Model of an ion on a combination sideband and a blue sideband with a Stark term: fourth level of a sector

A doublet (σz = ±1, σ₊ = σ₋† = |↑⟩⟨↓|) couples to untruncated oscillators a and b. In units of a's quantum,
H = a†a + b†b + 0.5σz + 0.1σz a†a + 0.2(abσ₊ + a†b†σ₋) + 1.5(a†σ₊ + aσ₋).
Enclose the fourth-lowest eigenvalue E among the states that H connects to |1,0,↓⟩ (one quantum in a, none in b).

Bounds are rounded outwards (lower ones down, upper ones up). Gaps come from the printed numbers.

abσ₊ annihilates |1,0,↓⟩, and a†σ₊ and a†b†σ₋ alternately generate |1,0,↓⟩, |2,0,↑⟩, |3,1,↓⟩, |4,1,↑⟩, |5,2,↓⟩, …. In this chain d(n) = ⟨n|H|n⟩ and β(n) = ⟨n−1|H|n⟩², counting sites from 0.
|2j+1,j,↓⟩: d(2j) = (2j+1) + j − 0.5 − 0.1(2j+1) = 2.8j + 0.4, β(2j) = 0.04j(2j+1).
|2j+2,j,↑⟩: d(2j+1) = (2j+2) + j + 0.5 + 0.1(2j+2) = 3.2j + 2.7, β(2j+1) = 2.25(2j+2).
Thus d = 0.4, 2.7, 3.2, 5.9, 6, 9.1, 8.8, 12.3, … and β = 0, 4.5, 0.12, 9, 0.4, 13.5, 0.84, 18, ….

For any weight q > 0, a link can lower the energy by at most qψ(n)² + (β/q)ψ(n−1)², by a completed square. So H ≥ diag R, with R(n) = d(n) − q(n) − β(n+1)/q(n+1) and q(0) = 0. For the tail, q(2j) = 0.25(2j+1) and q(2j+1) = 0.75(2j+2) give, for n ≥ 1,
R(2j) = 2.8j + 0.4 − 0.25(2j+1) − 3 = 2.3j − 2.85,
R(2j+1) = 3.2j + 2.7 − 0.75(2j+2) − 0.16(j+1) = 1.54j + 1.04.
Beyond site 7, R(n) ≥ R(8) = 6.35 ≥ x = 3.981, so there the pivots of H − x, eliminated inwards by p(n) = d(n) − x − β(n+1)/p(n+1), are at least q(n). From q(8) = 2.25, rounding down:
p(7): 8.319 − 1.44/2.25 → 7.679
p(6): 4.819 − 18/7.679 → 2.474
p(5): 5.119 − 0.84/2.474 → 4.779
p(4): 2.019 − 13.5/4.779 → −0.806
p(3): 1.919 + 0.4/0.806 → 2.415
p(2): −0.781 − 9/2.415 → −4.508
p(1): −1.281 + 0.12/4.508 → −1.255
p(0): −3.581 + 4.5/1.255 → 0.004
With three negative pivots, Sylvester's law of inertia allows at most three levels below x, so E ≥ 3.981.

Cutting the chain after site 7 can only raise each level (Ritz). At x = 3.984, rounding up:
p(7): 8.316 → 8.316
p(6): 4.816 − 18/8.316 → 2.652
p(5): 5.116 − 0.84/2.652 → 4.8
p(4): 2.016 − 13.5/4.8 → −0.796
p(3): 1.916 + 0.4/0.796 → 2.419
p(2): −0.784 − 9/2.419 → −4.504
p(1): −1.284 + 0.12/4.504 → −1.257
p(0): −3.584 + 4.5/1.257 → −0.004
Four are negative, so E < 3.984.

Likewise, with more digits and enough sites to converge, for levels 1 to 5:
level | uncoupled | lower | upper
1 | 0.4 | −0.8746 | −0.8745
2 | 2.7 | 1.2091 | 1.2092
3 | 3.2 | 3.4691 | 3.4692
4 | 5.9 | 3.9826 | 3.9827
5 | 6 | 5.8263 | 5.8264
Levels 3 and 4 stay at least 0.513 apart.

Levels 3 to 5 have the mean spacing D ≈ 1.18. Each row is a separate certificate, whose pivots keep more digits than the worked ones.
last site kept | lower (pivots) | upper (chain cut there) | gap/D | time
3 | 1.75 (tail) | 7.85 | 5.2 | 5 ms
4 | 3.98 | 5.89 | 1.6 | 3 ms
5 | 3.9823 | 3.9837 | 0.0012 | 3 ms
7 | 3.982642 | 3.982699 | 4.8e-5 | 4 ms
8 | 3.982672 | 3.982684 | 1.0e-5 | 4 ms
10 | 3.982677724 | 3.982677784 | 5.1e-8 | 4 ms
(tail): set by the least R further out.

The uncertified eigenvector's largest weights are 73% on |2,0,↑⟩ and 25% on |1,0,↓⟩, with ⟨a†a⟩ ≈ 1.79, ⟨b†b⟩ ≈ 0.0253 and ⟨σz⟩ ≈ 0.473.